Closed walks for free fermions on the infinite Shastry–Sutherland lattice

Each site has one fermion mode, and the number of particles is free. Letters name the sites of a cell, subscripts give the cell's coordinates, and H is the sum of h over all translations. Enclose the ground-state energy per cell, e₀, for
  (a) h = (−a₀₀†b₀₀ − c₀₀†d₀₀ − a₀₀†c₀₀ − b₀₀†d₀₀ − b₀₀†a₁₀ − d₀₀†c₁₀ − c₀₀†a₀₁ − d₀₀†b₀₁ − a₀₀†d₀₀ − c₁₀†b₀₁ + h.c.)
  (b) h = (−a₀₀†b₀₀ − c₀₀†d₀₀ − a₀₀†c₀₀ − b₀₀†d₀₀ − b₀₀†a₁₀ − d₀₀†c₁₀ − c₀₀†a₀₁ − d₀₀†b₀₁ − 2a₀₀†d₀₀ − 2c₁₀†b₀₁ + h.c.) + a₀₀†a₀₀ + b₀₀†b₀₀ + c₀₀†c₀₀ + d₀₀†d₀₀
  (c) h = (−a₀₀†b₀₀ − c₀₀†d₀₀ − a₀₀†c₀₀ − b₀₀†d₀₀ − b₀₀†a₁₀ − d₀₀†c₁₀ − c₀₀†a₀₁ − d₀₀†b₀₁ − 3a₀₀†d₀₀ − 3c₁₀†b₀₁ + h.c.)
  (d) h = (−a₀₀†b₀₀ − c₀₀†d₀₀ − a₀₀†c₀₀ − b₀₀†d₀₀ − b₀₀†a₁₀ − d₀₀†c₁₀ − c₀₀†a₀₁ − d₀₀†b₀₁ − 2a₀₀†d₀₀ − 2c₁₀†b₀₁ + h.c.)

Bounds, including intermediate ones, are rounded outwards (lower ones down, upper ones up). Percentages come from the rounded numbers as printed.

(a) Let T be the one-particle matrix, with traces per cell. Filling its negative levels gives e₀ = (tr T − S)/2, with S = tr |T|. S is bounded through the traces of powers of T, which are sums over closed walks. Here tr T = 0. Applied to each site's unit vector, T, T² and T³ give the nonzero amplitudes (with × marking repeats)
  site a (and b, c, d, in another order): {−1 ×5}, {1 ×12, 2 ×4, 5}, {−11 ×4, −9, −6, −4 ×6, −3 ×8, −2 ×5, −1 ×8}
Their squared norms add up to tr T² = 4·5 = 20, tr T⁴ = 4·53 = 212 and tr T⁶ = 4·797 = 3188. By Hölder's inequality, √((tr T²)³/tr T⁴) ≤ S ≤ √(n tr T²) for n sites. That is √(20³/212) ≤ S ≤ √(4·20), or 6.1429 ≤ S ≤ 8.9443.

By the rows' sums of absolute values, every level has a size x between 0 and 5. Sum over the levels a polynomial that is nonnegative there, and whose only odd power is x:
  (x − 2)²(5 − x)(x + 9) = −x⁴ + 57x² − 196x + 180, so S ≤ (−212 + 57·20 + 180·4)/196 = 412/49 ≤ 8.4082
  (x² − 6x + 7)²(x² + 12x + 43) = x⁶ − 51x⁴ + 1191x² − 3024x + 2107, so S ≤ (3188 − 51·212 + 1191·20 + 2107·4)/3024 = 57/7 ≤ 8.1429
  x(x − 3)²(5 − x)(11x² + 121x + 384) = −11x⁶ + 518x⁴ − 9531x² + 17280x, so S ≥ (11·3188 − 518·212 + 9531·20)/17280 = 1207/180 ≥ 6.7055
Finally, e₀ = −S/2.

Hence −4.0715 ≤ e₀ ≤ −3.3527, a gap of 21% of the upper bound's depth below the spectrum's mean (at 0). A grid of wavevectors gives −3.884 (uncertified).

(b) Here tr T = 4. Applied to each site's unit vector, T, T² and T³ give the nonzero amplitudes
  site a (and b, c, d): {−2, −1 ×4, 1}, {−2, 1 ×4, 2 ×7, 9}, {−24, −14 ×4, −4 ×4, −3 ×8, −2 ×6, −1 ×8, 2, 13}
So tr T² = 4·9 = 36, tr T⁴ = 4·117 = 468 and tr T⁶ = 4·1701 = 6804. By Hölder's inequality, √(36³/468) ≤ S ≤ √(4·36), or 9.9846 ≤ S ≤ 12.

Now x ≤ 7:
  (x − 3)²(7 − x)(x + 13) = −x⁴ + 118x² − 600x + 819, so S ≤ (−468 + 118·36 + 819·4)/600 = 11.76
  (x² − 6x + 8)²(x² + 12x + 44) = x⁶ − 48x⁴ + 1200x² − 3456x + 2816, so S ≤ (6804 − 48·468 + 1200·36 + 2816·4)/3456 = 9701/864 ≤ 11.2281
Finally, e₀ = (4 − S)/2.

Hence −3.6141 ≤ e₀ ≤ −2.9923, a gap of 12% of the upper bound's depth below the spectrum's mean (at 2). A grid of wavevectors gives −3.448.

(c) Here tr T = 0. Applied to each site's unit vector, T, T² and T³ give the nonzero amplitudes
  site a (and b, c, d): {−3, −1 ×4}, {1 ×4, 2 ×4, 3 ×8, 13}, {−51, −27 ×4, −18, −12 ×6, −9 ×4, −6 ×5, −3 ×8, −1 ×4}
So tr T² = 4·13 = 52, tr T⁴ = 4·261 = 1044 and tr T⁶ = 4·7285 = 29140. By Hölder's inequality, √(52³/1044) ≤ S ≤ √(4·52), or 11.6052 ≤ S ≤ 14.4223.

Now x ≤ 7:
  (x − 3)²(7 − x)(x + 13) = −x⁴ + 118x² − 600x + 819, so S ≤ (−1044 + 118·52 + 819·4)/600 = 1046/75 ≤ 13.9467
  (x² − 9x + 18)²(x² + 18x + 99) = x⁶ − 108x⁴ + 6075x² − 26244x + 32076, so S ≤ (29140 − 108·1044 + 6075·52 + 32076·4)/26244 ≤ 13.7400
Finally, e₀ = −S/2.

Hence −6.8700 ≤ e₀ ≤ −5.8026, a gap of 18% of the upper bound's depth below the spectrum's mean (at 0). A grid of wavevectors gives −6.715.

(d) Here tr T = 0. Applied to each site's unit vector, T, T² and T³ give the nonzero amplitudes
  site a (and b, c, d): {−2, −1 ×4}, {1 ×4, 2 ×12, 8}, {−24, −17 ×4, −12, −8 ×2, −7 ×4, −6 ×4, −4 ×5, −3 ×4, −2 ×4, −1 ×4}
So tr T² = 4·8 = 32, tr T⁴ = 4·116 = 464 and tr T⁶ = 4·2480 = 9920. By Hölder's inequality, √(32³/464) ≤ S ≤ √(4·32), or 8.4036 ≤ S ≤ 11.3138.

Now x ≤ 6:
  (2x − 5)²(6 − x)(x + 11) = −4x⁴ + 339x² − 1445x + 1650, so S ≤ (−4·464 + 339·32 + 1650·4)/1445 ≤ 10.7904
  (x² − 7x + 10)²(x² + 14x + 59) = x⁶ − 68x⁴ + 2211x² − 6860x + 5900, so S ≤ (9920 − 68·464 + 2211·32 + 5900·4)/6860 = 3636/343 ≤ 10.6006
  x(x − 3)²(6 − x)(2x² + 24x + 81) = −2x⁶ + 117x⁴ − 2349x² + 4374x, so S ≥ (2·9920 − 117·464 + 2349·32)/4374 ≥ 9.3095
Finally, e₀ = −S/2.

Hence −5.3003 ≤ e₀ ≤ −4.6547, a gap of 14% of the upper bound's depth below the spectrum's mean (at 0). A grid of wavevectors gives −5.144.